The hyperfine ground state of a vacancy with 12 nuclei

A spin 1, S₁, has H = Σ A S₁·I (model values, MHz) with 6 × ¹⁴N (I = 1, A = 30), 3 × ¹¹B (I = 3/2, A = 12) and 3 × ¹¹B (I = 3/2, A = 4). Bound the lowest energy E₀.

Bounds are rounded outwards (lower ones down, upper ones up), term by term in the sums for δ. Errors come from the printed bounds.

E₀ is at least the sum of the minima of H's parts, and for spins a ≤ b a dot product lies between −a(b+1) and ab. Nucleus by nucleus, E₀ ≥ −6×30×1×(1 + 1) − 3×12×1×(3/2 + 1) − 3×4×1×(3/2 + 1) = −480.

Call the groups' total spins S₂ to S₄. A star of bonds has no sign problem, so by Perron–Frobenius the ground state has each at its largest size, K = 6×1 = 6 for S₂, 3×3/2 = 9/2 for S₃ and 3×3/2 = 9/2 for S₄. Lieb–Mattis gives its total spin, S = |6 + 9/2 + 9/2 − 1| = 14. The collinear state gives E₀ ≤ −1×(30×6 + 12×9/2 + 4×9/2) = −252, and group by group E₀ ≥ −30×1×(6 + 1) − 12×1×(9/2 + 1) − 4×1×(9/2 + 1) = −298.

Slice the couplings into nested layers, each with one coupling to a sum of spins S(…):
  18 S₁·S₂ ≥ −18×1×(6 + 1) = −126
  8 S₁·S(2,3) ≥ −8×1×(21/2 + 1) = −92
  4 S₁·S(2,3,4) ≥ −4×1×(15 + 1) = −64
So E₀ ≥ −282.

Split S₁ into 2 spins 1/2, and minimize each alone. For spin 1/2 and A > 0 the ground state has every group up and the central spin down, mixed with single flip-flops. Its energy is −ΣAK/2 − δ, where the secular equation reads δ = Σ A²K/(2ΣAK + 2δ − A). Here 2ΣAK = 504 and A²K = 30²×6 = 5400, 12²×9/2 = 648, 4²×9/2 = 72. The right side falls with δ, so upper and lower bounds alternate, starting from half the largest A:
  δ ≤ 15 gives δ ≥ 5400/504 + 648/522 + 72/530 ≥ 10.71 + 1.24 + 0.13 = 12.08
  δ ≥ 12.08 gives δ ≤ 5400/498.16 + 648/516.16 + 72/524.16 ≤ 10.84 + 1.26 + 0.14 = 12.24
  δ ≤ 12.24 gives δ ≥ 5400/498.48 + 648/516.48 + 72/524.48 ≥ 10.832 + 1.254 + 0.137 = 12.223
  δ ≥ 12.223 gives δ ≤ 5400/498.446 + 648/516.446 + 72/524.446 ≤ 10.834 + 1.255 + 0.138 = 12.227
So E₀ ≥ −2×(504/4 + 12.227) = −276.454.

From above, couple spins of sizes a and b to c (a ⊗ b → c), step by step. In a coupled state Sᵢ acts as gᵢS(X) (projection theorem), with g = 1 at first. Joining X to Y adds the energy G times the product S(X)·S(Y), where G = Σ A gᵢgⱼ over the bonds between them:
  Align S(2,3) to 21/2: g = 3/7 for spin 9/2 and 4/7 for spin 6.
  S₁ with S(2,3), 1 ⊗ 21/2 → 19/2: product (99.75 − 2 − 120.75)/2 = −11.5, G = 30×(4/7) + 12×(3/7) = 156/7, energy −1794/7; g scales by (2 − 11.5)/99.75 = −2/21 and 23/21.
  S(1,2,3) with S₄, 19/2 ⊗ 9/2 → 14: product (210 − 99.75 − 24.75)/2 = 42.75, G = 4×(−2/21) = −8/21, energy −114/7.
So E₀ ≤ −1794/7 − 114/7 = −1908/7, with S = 14.

Diagonalizing 10 states certifies −276.28 ≤ E₀ ≤ −276.27 MHz. Measured from the upper end, and relative to the 24.27 that it gains below the collinear state, the errors are 839% for nuclei, 90% for groups, 24% for layers, 0.76% for δ and 15% for the coupled state. At total Sᶻ = 14, ⟨Sᶻ⟩ ≈ −0.904 for S₁, 5.915 for S₂, 4.490 for S₃ and 4.499 for S₄.